A quantum dot of 13 unit cubes in two layers

Layer 1:
· A B ·
C D E ·
F G H I

Layer 2:
· · · ·
J K · ·
L M · ·

Layers are stacked along z, with x to the right and y up the page. Bound the lowest eigenvalue λ of the continuum −∇² in the union of A to M, with ψ = 0 on its surface. How is the kinetic energy shared between the directions?

Bounds, including the ranges in percent, are rounded outwards (lower ones down, upper ones up). Gaps and those ranges come from the printed bounds.

Enlarging the dot lowers λ, so the enclosing 4×3×2 box gives λ ≥ π²(1/16 + 1/9 + 1/4) ≥ 4.180. The ball of the same volume 13, with a radius just under 1.4587, lies lower too (Faber–Krahn), so λ ≥ π²/1.4587² ≥ 4.638. Along a wall-to-wall chord of length ℓ, the kinetic energy is at least π²/ℓ² per unit probability. Summed over the axis-parallel chords through a point, 1/ℓ² is 1/16 + 1/9 + 1/4 = 61/144 in G; 1/9 + 1/9 + 1/4 = 17/36 in D; 1/16 + 1/4 + 1/4 = 9/16 in F; 1/9 + 1/4 + 1/4 = 11/18 in C; 1/4 + 1/4 + 1/4 = 3/4 in J, K, L and M; 1/16 + 1/9 + 1 = 169/144 in H; and no less in A, B, E and I. So λ ≥ 61π²/144 ≥ 4.180.

A plane section, which costs at least its own lowest level (certified separately), can replace two of the chords. Each cube then pays for its section and for the chord normal to it.

normal | sections and their lower bounds | a cheapest cube | λ ≥
x | ADGKM 4.69; CFJL 4.93; BEH 10.96; I 19.73 | G: 4.69 + π²/16 | 5.30
y | FGHILM, CDEJK 4.69; AB 12.33 | D: 4.69 + π²/9 | 5.78
z | ABCDEFGHI 2.67; JKLM 4.93 | C: 2.67 + π²/4 | 5.13

The inscribed 2×2×2 box CDFGJKLM gives λ ≤ 3π²/4 ≤ 7.403. A better trial state mixes the normalized ground states of two boxes, each extended by zero: u₁ on CDFGJKLM (2×2×2, level 7.403) and u₂ on ABDEGH (2×3×1, level 13.44). Where they overlap, (∫uᵢuⱼ, ∫∇uᵢ·∇uⱼ) is (0.154, 0.170) for u₁u₂. These are rounded to the safe side, and ψ = 20u₁ + 3u₂ has ∫ψ² ≥ 427.48 and ∫|∇ψ|² ≤ 3102.56, so λ ≤ 7.258.

Hersch's method gives each shared face its own number p, and adds p∫ψ² over that face to the energy on one side and −p∫ψ² on the other, which changes nothing in total. Each cube then separates into intervals with these Robin coefficients at their ends (∞ at walls), and λ is at least the lowest cube's level. The table gives each interval's two coefficients and its ground state, with rounded constants and coordinates measured within the cube, and adds up the exact levels, each rounded down.

cube | x ends: ground state | y | z | level ≥
A | (∞, 1.6): sin(2.20x) | (−2.8, ∞): sinh(2.78(1−y)) | (∞, ∞): sin(πz) | 4.83 − 7.72 + 9.86 = 6.97
B | (−1.6, ∞): sinh(1.43(1−x)) | (−1.3, ∞): sinh(0.978(1−y)) | (∞, ∞): sin(πz) | −2.04 − 0.96 + 9.86 = 6.86
C | (∞, −0.4): sin(1.26x) | (0.1, ∞): sin(1.63(1−y)) | (∞, 0.1): sin(1.63z) | 1.59 + 2.66 + 2.66 = 6.91
D | (0.4, 2.1): sin(1.31(1−x) + 0.56) | (0.1, 2.8): sin(1.24(1−y) + 0.42) | (∞, 0.6): sin(1.88z) | 1.71 + 1.52 + 3.53 = 6.76
E | (−2.1, ∞): sinh(2.03(1−x)) | (0.1, 1.3): cos(1.01y − 0.099) | (∞, ∞): sin(πz) | −4.12 + 1.01 + 9.86 = 6.75
F | (∞, −0.2): sin(1.43x) | (∞, −0.1): sin(1.50y) | (∞, 0): sin(πz/2) | 2.05 + 2.26 + 2.46 = 6.77
G | (0.2, 2.3): sin(1.24(1−x) + 0.49) | (∞, −0.1): sin(1.50y) | (∞, 0.3): sin(1.74z) | 1.53 + 2.26 + 3.03 = 6.82
H | (−2.3, 3.6): sinh(2.29(1−x) + 0.75) | (∞, −0.1): sin(1.50y) | (∞, ∞): sin(πz) | −5.25 + 2.26 + 9.86 = 6.87
I | (−3.6, ∞): sinh(3.59(1−x)) | (∞, ∞): sin(πy) | (∞, ∞): sin(πz) | −12.93 + 9.86 + 9.86 = 6.79
J | (∞, −0.2): sin(1.43x) | (0, ∞): cos(πy/2) | (−0.1, ∞): sin(1.50(1−z)) | 2.05 + 2.46 + 2.26 = 6.77
K | (0.2, ∞): sin(1.69(1−x)) | (0.2, ∞): sin(1.69(1−y)) | (−0.6, ∞): sin(1.05(1−z)) | 2.85 + 2.85 + 1.10 = 6.80
L | (∞, −0.3): sin(1.35x) | (∞, 0): sin(πy/2) | (0, ∞): cos(πz/2) | 1.82 + 2.46 + 2.46 = 6.74
M | (0.3, ∞): sin(1.74(1−x)) | (∞, −0.2): sin(1.43y) | (−0.3, ∞): sin(1.35(1−z)) | 3.03 + 2.05 + 1.82 = 6.90

Hence λ ≥ 6.74, set by L, which beats the planes' 5.78. Subdividing tightens this. Each row below uses the optimal p on its grid for the lower bound, and Rayleigh–Ritz with piecewise triquadratic functions for the upper one. Graded parts grow as 1:3:5 from both ends.

parts per side | numbers p | functions | lower | upper | gap/upper | time
1 | 19 | 41 | 6.82 | 7.17 | 4.9% | 7 ms
2 equal | 232 | 547 | 6.92 | 7.09 | 2.4% | 30 ms
4 equal | 2176 | 5447 | 6.991 | 7.067 | 1.1% | 0.4 s
4 graded | 2176 | 5447 | 7.010 | 7.063 | 0.75% | 0.4 s
6 graded | 7704 | 19691 | 7.032 | 7.059 | 0.38% | 3.1 s

Let T be the ground state's kinetic energy along one axis. Multiplying that term by t is the same as dividing lengths along the axis by √t, and the new level is at most 7.059 + (t − 1)T.

axis | t | lower | upper | hence
x | 0.64 | 6.259 | 6.298 | T ≤ 2.23
x | 1.44 | 7.881 | 7.952 | T ≥ 1.86
y | 0.64 | 6.187 | 6.230 | T ≤ 2.43
y | 1.44 | 7.990 | 8.059 | T ≥ 2.11
z | 0.64 | 5.982 | 6.045 | T ≤ 3.00
z | 1.44 | 8.173 | 8.219 | T ≥ 2.53

With 7.032 ≤ λ ≤ 7.059, T is 26% to 32% of λ along x (the best trial state has 29.4%), 29% to 35% of λ along y (the best trial state has 32.4%) and 35% to 43% of λ along z (the best trial state has 38.2%).